Three strictly correlated electrons in a dot of 16 squares

In the continuous plane, the density ρ is constant on unit squares, listed with their lowest corners: A (3,0) 0.3, B (4,0) 0.2, C (2,1) 0.3, D (3,1) 0.2, E (4,1) 0.1, F (0,2) 0.1, G (1,2) 0.3, H (2,2) 0.2, J (3,2) 0.1, K (4,2) 0.1, L (5,2) 0.2, M (0,3) 0.2, P (1,3) 0.3, Q (2,3) 0.2, R (3,3) 0.1, Y (4,3) 0.1. Pairs at distance d repel with w = 1/d. V is the least mean repulsion of any plan, a joint distribution of the 3 positions with density ρ.

Bounds on V are rounded outwards (lower ones down, upper ones up). Gaps come from the printed numbers.

With ∫rρ = (8.6, 6.8) and ∫r²ρ = 49.80, the mean d² of a pair is at most (49.80 − 120.2/3) ≈ 9.73, which would need a fixed centre of mass. As w is falling and convex in d², V ≥ 0.961.

A plan on cell centres becomes a continuous one, with the same distances, when all particles slide together across their cells. This one gives V ≤ 1.126:
probability | cells | d² | repulsion, rounded
0.1 | AGR | 8, 9, 5 | 0.354 + 0.333 + 0.447 = 1.134
0.1 | AGY | 8, 10, 10 | 0.354 + 0.316 + 0.316 = 0.986
0.1 | AJP | 4, 13, 5 | 0.500 + 0.277 + 0.447 = 1.224
0.1 | BCQ | 5, 13, 4 | 0.447 + 0.277 + 0.500 = 1.224
0.1 | BHM | 8, 25, 5 | 0.354 + 0.200 + 0.447 = 1.001
0.1 | CKP | 5, 5, 10 | 0.447 + 0.447 + 0.316 = 1.210
0.1 | CLP | 10, 5, 17 | 0.316 + 0.447 + 0.243 = 1.006
0.1 | DFQ | 10, 5, 5 | 0.316 + 0.447 + 0.447 = 1.210
0.1 | DGL | 5, 5, 16 | 0.447 + 0.447 + 0.250 = 1.144
0.1 | EHM | 5, 20, 5 | 0.447 + 0.224 + 0.447 = 1.118

For a lower bound, take any plan and round each coordinate up or down at random, independently and without bias, to a mesh of spacing h. That adds a variance of h²/6 on average, so if w″ ≤ κ the repulsion rises by at most κh²/6 for each pair and axis, or κh² in all. Lowering 1/d to (3c² − d²)/(2c³) for d < c makes κ = 2/c³. Whatever the plan, each cell's weight goes equally to its corners, giving node occupations m. So for any potential u on the nodes, the rounded plan costs at least the mesh bound, Σmu + min(repulsion − Σu), minimized over all their configurations. For h = 1 and c = 2.7, with an optimal u rounded:
y = 0, x = 3, 4, 5: m = 0.075, 0.125, 0.05; u = 0.137, 0.113, 0.032
y = 1, x = 2, 3, 4, 5: m = 0.075, 0.2, 0.2, 0.075; u = 0.216, 0.294, 0.249, 0.113
y = 2, x = 0, 1, 2, 3, 4, 5, 6: m = 0.025, 0.1, 0.2, 0.2, 0.125, 0.1, 0.05; u = 0.062, 0.212, 0.351, 0.391, 0.312, 0.169, 0.012
y = 3, x = 0, 1, 2, 3, 4, 5, 6: m = 0.075, 0.225, 0.25, 0.15, 0.1, 0.1, 0.05; u = 0.06, 0.212, 0.335, 0.351, 0.253, 0.126, 0
y = 4, x = 0, 1, 2, 3, 4, 5: m = 0.05, 0.125, 0.125, 0.075, 0.05, 0.025; u = 0.002, 0.128, 0.217, 0.2, 0.141, 0.043
Rounded down, Σmu is 0.6797 and the minimum is 0.3243, with particles at (4, 0), (1, 3) and (4, 3).

Finer meshes, with upper bounds from sliding plans across cells of side h (the best of which stands for V in gap/V), give
h | nodes | c | mesh bound | κh², rounded up | V ≥ | V ≤ | gap/V | time
1 | 27 | 2.7 | 1.004 | 0.102 | 0.902 | 1.126 | 21% | 0.02 s
1/2 | 85 | 2.5 | 1.044 | 0.032 | 1.012 | 1.091 | 7.3% | 0.1 s
1/3 | 175 | 2.4 | 1.056 | 0.017 | 1.039 | 1.085 | 4.3% | 0.6 s
1/4 | 297 | 2.3 | 1.0644 | 0.0103 | 1.0541 | 1.0816 | 2.5% | 3 s

Averages over the finest plan (uncertified):
one electron in | the others' centre | nearest neighbour
A, around (3.5, 0.5) | (2.6, 2.9) | 2.6
B, around (4.5, 0.5) | (2.0, 2.9) | 2.7
C, around (2.5, 1.5) | (3.3, 2.8) | 2.3
D, around (3.5, 1.5) | (2.4, 3.0) | 2.3
E, around (4.5, 1.5) | (1.6, 2.9) | 2.4
F, around (0.5, 2.5) | (3.2, 2.2) | 2.5
G, around (1.5, 2.5) | (3.7, 2.1) | 2.4
H, around (2.5, 2.5) | (2.6, 2.2) | 2.3
J, around (3.5, 2.5) | (2.4, 1.6) | 2.4
K, around (4.5, 2.5) | (2.1, 2.2) | 2.5
L, around (5.5, 2.5) | (2.3, 2.3) | 2.9
M, around (0.5, 3.5) | (3.4, 1.7) | 2.4
P, around (1.5, 3.5) | (3.9, 1.8) | 2.4
Q, around (2.5, 3.5) | (2.8, 1.7) | 2.2
R, around (3.5, 3.5) | (2.6, 1.5) | 2.4
Y, around (4.5, 3.5) | (2.5, 1.7) | 2.7